Temple's bound for He₆H¹²⁺ as a piece of the simple cubic lattice

Nuclei 1–7, of charges 2, 2, 2, 1, 2, 2, 2, are fixed at (0,1,0), (0,1,1), (1,0,2), (1,1,1), (1,1,2), (1,2,1) and (2,2,1). An electron in ℝ³, at distances r₁, …, r₇ from them, has H = −½Δ − 2/r₁ − 2/r₂ − 2/r₃ − 1/r₄ − 2/r₅ − 2/r₆ − 2/r₇ in atomic units. We enclose its ground energy E from a trial function's mean ⟨H⟩ and variance σ².

Bounds are rounded outwards (lower ones down, upper ones up), and gaps come from the printed numbers. Each basis's ⟨H⟩ and Eckart's numerator are rounded up, and ρ and Eckart's denominator down.

The point group C₃ makes the sites within {1,3,7} and {2,5,6} equivalent. The distances, which the sums use unrounded, are
site | to 1 | to 2 | to 3 | to 4 | to 5 | to 6 | to 7 | others' charge/distance, summed | ⟨H⟩ in its 1s orbital
1 | 0 | 1 | 2.45 | 1.41 | 2.24 | 1.73 | 2.45 | 6.39 | −8.26
2 | 1 | 0 | 1.73 | 1 | 1.41 | 1.41 | 2.24 | 7.88 | −9.67
4 | 1.41 | 1 | 1.41 | 0 | 1 | 1 | 1.41 | 10.2 | −8.51

The ground state has no node, so the group leaves it unchanged, and all trial functions below are invariant too. If ρ is at most the next level of that symmetry, then ⟨(H−E)(H−ρ)⟩ ≥ 0, so E ≥ ⟨H⟩ − σ²/(ρ − ⟨H⟩) once ⟨H⟩ < ρ. Birman–Schwinger with N Sturmian shells on each of the 7 sites and a bounded tail certifies these floors under the first three such levels:
N | lowest | second | third | time
2 | −16.4 | −16.0 | −12.9 | 20 ms
4 | −11.4 | −9.37 | −8.25 | 20 ms
6 | −11.1 | −8.13 | −7.73 | 70 ms
8 | −11.0 | −7.96 | −7.64 | 0.2 s
11 | −10.95 | −7.912 | −7.604 | 2.2 s
So take ρ = −7.92.

As a first trial function u, add up
2e^(−2rᵢ²) + 2e^(−12rᵢ²) for i = 1,3,7;
8e^(−2rᵢ²) + 6e^(−12rᵢ²) for i = 2,5,6;
e^(−0.4r₄²) + 10e^(−2r₄²) + e^(−12r₄²).
With T = −½Δ and V = T − H, normalized u has ⟨T⟩ = 1.87, ⟨V⟩ = 12.67, ‖Tu‖² = 12.47, 2⟨Tu,Vu⟩ = 65.54 and ⟨V²⟩ = 174.24. So ⟨H⟩ is in [−10.80, −10.79] and σ² = ‖Hu‖² − ⟨H⟩² ≈ 12.47 − 65.54 + 174.24 − 116.50, from unrounded integrals, is at most 4.67, which gives E ≥ −10.80 − 4.67/2.87 ≥ −12.5.

Now give each site Gaussians with exponents 0.1×2.5ʲ, j = 0–31 for s, 1–10 for p, 1–6 for d and 2–4 for f, and keep their combinations of that symmetry; the interval integrals take 12 s. Temple uses the Ritz vector, and Lehmann's bound is Temple's maximized over the basis, which grows in j or in angular momentum, whichever gives the smaller σ². The split is the percentage of σ² within 0.06 of a site, from 0.06 to 0.6, and beyond 0.6 (uncertified).
basis | size | ⟨H⟩ | σ² ≤ | split | Temple | Lehmann | its gap/(−E)
s, j≤3 | 12 | −10.67 | 5.57 | 35/52/13 | −12.7 | −12.3 | 15%
s, j≤6 | 21 | −10.826 | 3.72 | 68/22/10 | −12.11 | −11.76 | 8.5%
s, j≤10 | 33 | −10.831 | 1.44 | 40/33/27 | −11.33 | −11.26 | 3.9%
sp, j≤10 | 103 | −10.934 | 0.568 | 95/3/2 | −11.13 | −11.10 | 1.5%
sp, j≤15 | 118 | −10.9345 | 0.0829 | 69/19/12 | −10.963 | −10.960 | 0.23%
sp, j≤20 | 133 | −10.93450 | 0.0321 | 20/48/32 | −10.9452 | −10.9436 | 0.083%
spd, j≤20 | 199 | −10.93571 | 0.00770 | 75/13/12 | −10.9383 | −10.9382 | 0.023%
spd, j≤25 | 214 | −10.935718 | 0.00258 | 26/37/37 | −10.93658 | −10.93648 | 0.0070%
spdf, j≤25 | 265 | −10.935783 | 0.000910 | 68/20/12 | −10.93609 | −10.93607 | 0.0026%
spdf, j≤31 | 283 | −10.9357836 | 0.000361 | 19/51/30 | −10.935904 | −10.935884 | 0.00092%
In the last row Temple's bound is 0.000361/3.02 ≈ 0.00012 under ⟨H⟩, and beats the Sturmian floor −10.95.

Raising the top exponent from 954 to 93132 divides σ² by 6.9 and lifts Temple's bound by 0.17, while the unrounded ⟨H⟩ moves by 2×10⁻⁵. A missing cusp costs variance in proportion to (charge × ψ)² at the site. The best ψ has |ψ| = 0.27 at {1,3,7}, |ψ| = 0.83 at {2,5,6} and |ψ| = 0.74 at {4}, which, counting every site, predicts shares of 9%, 85% and 6%; within 0.06 of the sites, the row sp, j≤10 has 9%, 85% and 6%.

Leaving out some of the 283 functions moves the two unrounded bounds as follows:
left out | ⟨H⟩ rises by | Lehmann falls by
j>10 | 2.1×10⁻⁵ | 0.15
exponents up to 0.25 | 2.4×10⁻⁷ | 1.8×10⁻⁶
p | 0.0034 | 0.029
d | 0.00050 | 0.0030
f | 6.5×10⁻⁵ | 0.00041
those on {1,3,7} | 0.012 | 0.0087
those on {2,5,6} | 0.13 | 0.25
those on {4} | 0.0075 | 0.062

The second level's floor from N = 2, −16.0, is under E itself and can't serve as ρ. With ρ = −9.37 from N = 4, Temple's last gap would be 0.00023 in place of 0.00012. Ignoring symmetry, ρ couldn't exceed the first excited level, about −9.44 (uncertified), which would widen the gap at least 2.0-fold. Lehmann's method with two levels under ρ = −7.61 gives E ≥ −10.935875. Its floor for the second level of this symmetry, with the second Ritz value, puts that level in [−7.8892, −7.8879], which is [3.0465, 3.0480] above E. By Eckart's inequality, at most (⟨H⟩ − E)/(ρ − E) ≤ 9.2×10⁻⁵/3.01 ≤ 3.1×10⁻⁵ of the last Ritz vector's squared norm lies outside the true state. Altogether −10.935875 ≤ E ≤ −10.9357836.